Lower bounds from smaller clusters, for charges (+2, +2, −1, −1, −1) of masses (3, 3, 3, 1, 1) in a plane

Five point charges move in a continuous plane, with H = Σ pᵢ²/2mᵢ + Σᵢ<ⱼ qᵢqⱼ/rᵢⱼ and ħ = 1. Particles 1 to 5 have charges +2, +2, −1, −1, −1 and masses 3, 3, 3, 1, 1. E is the bottom of the spectrum, at zero total momentum, with identical particles symmetric in space. Labels such as 13 name groups of particles. Bound E by splitting H.

Bounds are rounded outwards (lower ones down, upper ones up). Gaps, and percentages of them, come from the printed numbers.

If H is split into pieces, E is at least the sum of their ground energies. An attraction −g/r with kinetic energy νk²/2, where the momentum k is conjugate to the separation, has the ground energy −2g²/ν. An isolated pair has ν = 1/mᵢ + 1/mⱼ:
attracting pairs | g | ν | energy alone
13, 23 | 2 | 2/3 | −12
14, 15, 24, 25 | 2 | 4/3 | −6

Drop the repulsions (12, 34, 35, 45) and divide each particle's kinetic energy equally among its attractions. Rounded down, the pairs get ν₁₃ = ν₂₃ = 5/18; ν₁₄ = ν₁₅ = ν₂₄ = ν₂₅ = 11/18, so E ≥ −2[2 × 4/(5/18) + 4 × 4/(11/18)] ≥ −109.964. Better, particle 1 gives all to 13; 2 gives all to 23; 3 gives 0.5 to 13 and 0.5 to 23; 4 gives 0.5 to 14 and 0.5 to 24; 5 gives 0.5 to 15 and 0.5 to 25. Then ν₁₃ = ν₁₄ = ν₁₅ = ν₂₃ = ν₂₄ = ν₂₅ = 0.5, and E ≥ −2[6 × 4/0.5] = −96.000.

At zero total momentum p₁ can be eliminated, and any combination Σcₙpₙ with cⱼ − cᵢ = 1 (and c₁ = 0) is conjugate to the separation of i and j. A semidefinite program picks
k₁₃ = 0.63p₂ + p₃ + 0.438p₄ + 0.438p₅, ν₁₃ = 0.522
k₁₄ = 0.284p₂ + 0.197p₃ + p₄ + 0.199p₅, ν₁₄ = 0.777
k₁₅ = 0.284p₂ + 0.197p₃ + 0.199p₄ + p₅, ν₁₅ = 0.777
k₂₃ = −0.63p₂ + 0.37p₃ − 0.192p₄ − 0.192p₅, ν₂₃ = 0.522
k₂₄ = −0.284p₂ − 0.087p₃ + 0.716p₄ − 0.086p₅, ν₂₄ = 0.777
k₂₅ = −0.284p₂ − 0.087p₃ − 0.086p₄ + 0.716p₅, ν₂₅ = 0.777
To three decimals, Σνk² is 0.665p₂² + 0.666p₃² + 1.331p₄² + 1.331p₅² + 0.665p₂·p₃ + 0.665p₂·p₄ + 0.665p₂·p₅ + 0.665p₃·p₄ + 0.665p₃·p₅ + 0.666p₄·p₅, and twice the kinetic energy is 0.667p₂² + 0.667p₃² + 1.333p₄² + 1.333p₅² + 0.667p₂·p₃ + 0.667p₂·p₄ + 0.667p₂·p₅ + 0.667p₃·p₄ + 0.667p₃·p₅ + 0.667p₄·p₅. Unrounded, the latter minus the former is positive semidefinite. So E ≥ −2[2 × 4/0.522 + 4 × 4/0.777] ≥ −71.836.

A triple can also keep part of a repulsion. Each takes a positive part of the kinetic form, which fixes its three ν (rounded here, with their shares of the isolated values; the rest of each is spent in triples that lack that pair). Its energy is at least inf (hφ)/φ for its Hamiltonian h and any φ > 0 (Barta). Here log φ is a polynomial of 255 terms in compactified distances, and Bernstein expansions verify the infimum. With optimized shares:
134 (and likewise 135, 234, 235): potential −0.31/r₁₃ − 0.54/r₁₄ + 0.5/r₃₄, with ν₁₃ = 0.1036 (16%), ν₁₄ = 0.2690 (20%), ν₃₄ = 0.0692 (5.2%). Its pair 14 alone would have −2.168, and the triple is above −2.2066.
145 (and likewise 245): potential −0.38/r₁₄ − 0.38/r₁₅ + 0.5/r₄₅, with ν₁₄ = 0.1782 (13%), ν₁₅ = 0.1782 (13%), ν₄₅ = 0.0594 (3.0%). Its pair 14 alone would have −1.621, and the triple is above −1.6422.
123: potential −1.38/r₁₃ − 1.38/r₂₃ + 1.84/r₁₂, with ν₁₃ = 0.4178 (63%), ν₂₃ = 0.4178 (63%), ν₁₂ = 0.1118 (17%). Its pair 13 alone would have −9.116, and the triple is above −9.2285.
124 (and likewise 125): potential −1.08/r₁₄ − 1.08/r₂₄ + 1.08/r₁₂, with ν₁₄ = 0.6944 (52%), ν₂₄ = 0.6944 (52%), ν₁₂ = 0.0239 (3.6%). Its pair 14 alone would have −3.359, and the triple is above −4.4025.
So E ≥ −4 × 2.2066 − 2 × 1.6422 − 9.2285 − 2 × 4.4025 ≥ −30.145.

From above, 300 correlated Gaussians give E ≤ −23.141, in ball arithmetic. Relative to that energy:
pieces | E ≥ | gap | seconds
pairs, equal shares | −109.964 | 375% | –
pairs, tuned shares | −96.000 | 315% | –
pairs, mixed momenta | −71.836 | 210% | 0.03
triples | −30.145 | 30% | 150
Thus −30.145 ≤ E ≤ −23.141, from the row for triples. Triples close 86% of the gap that pairs leave.

The rest is uncertified. The triples' own trial energies add up to −29.801, so up to about 4.9% of their gap comes from bounding them, and the rest from the splitting. With the repulsions dropped, the best triples would give about −68.2. In the Gaussian state the repulsion is 11.9 (12), 7.34 (34, 35) and 3.07 (45), or 46% of the pairs' gap of 48.695. Each triple's mean in that state exceeds its bound. The last column is the loss, relative to |E|, of the best splitting without that triple and its copies.
triple | mean | excess, over all copies | loss without it
134 (×4) | −1.3712 | 3.3416 | 27%
145 (×2) | −0.8042 | 1.6760 | 8.5%
123 | −8.6411 | 0.5874 | 27%
124 (×2) | −3.7038 | 1.3974 | 37%

The relaxations' optimal ⟨1/r⟩, beside the Gaussian state's:
pairs | coupling | pairs' optimum | triples' optimum | Gaussians
12 | +4 | dropped | 2.6 | 2.98
13, 23 | −2 | 15.3 | 8.4 | 7.75
14, 15, 24, 25 | −2 | 10.3 | 5.4 | 4.70
34, 35 | +1 | dropped | 2.3 | 3.67
45 | +1 | dropped | 1.7 | 3.07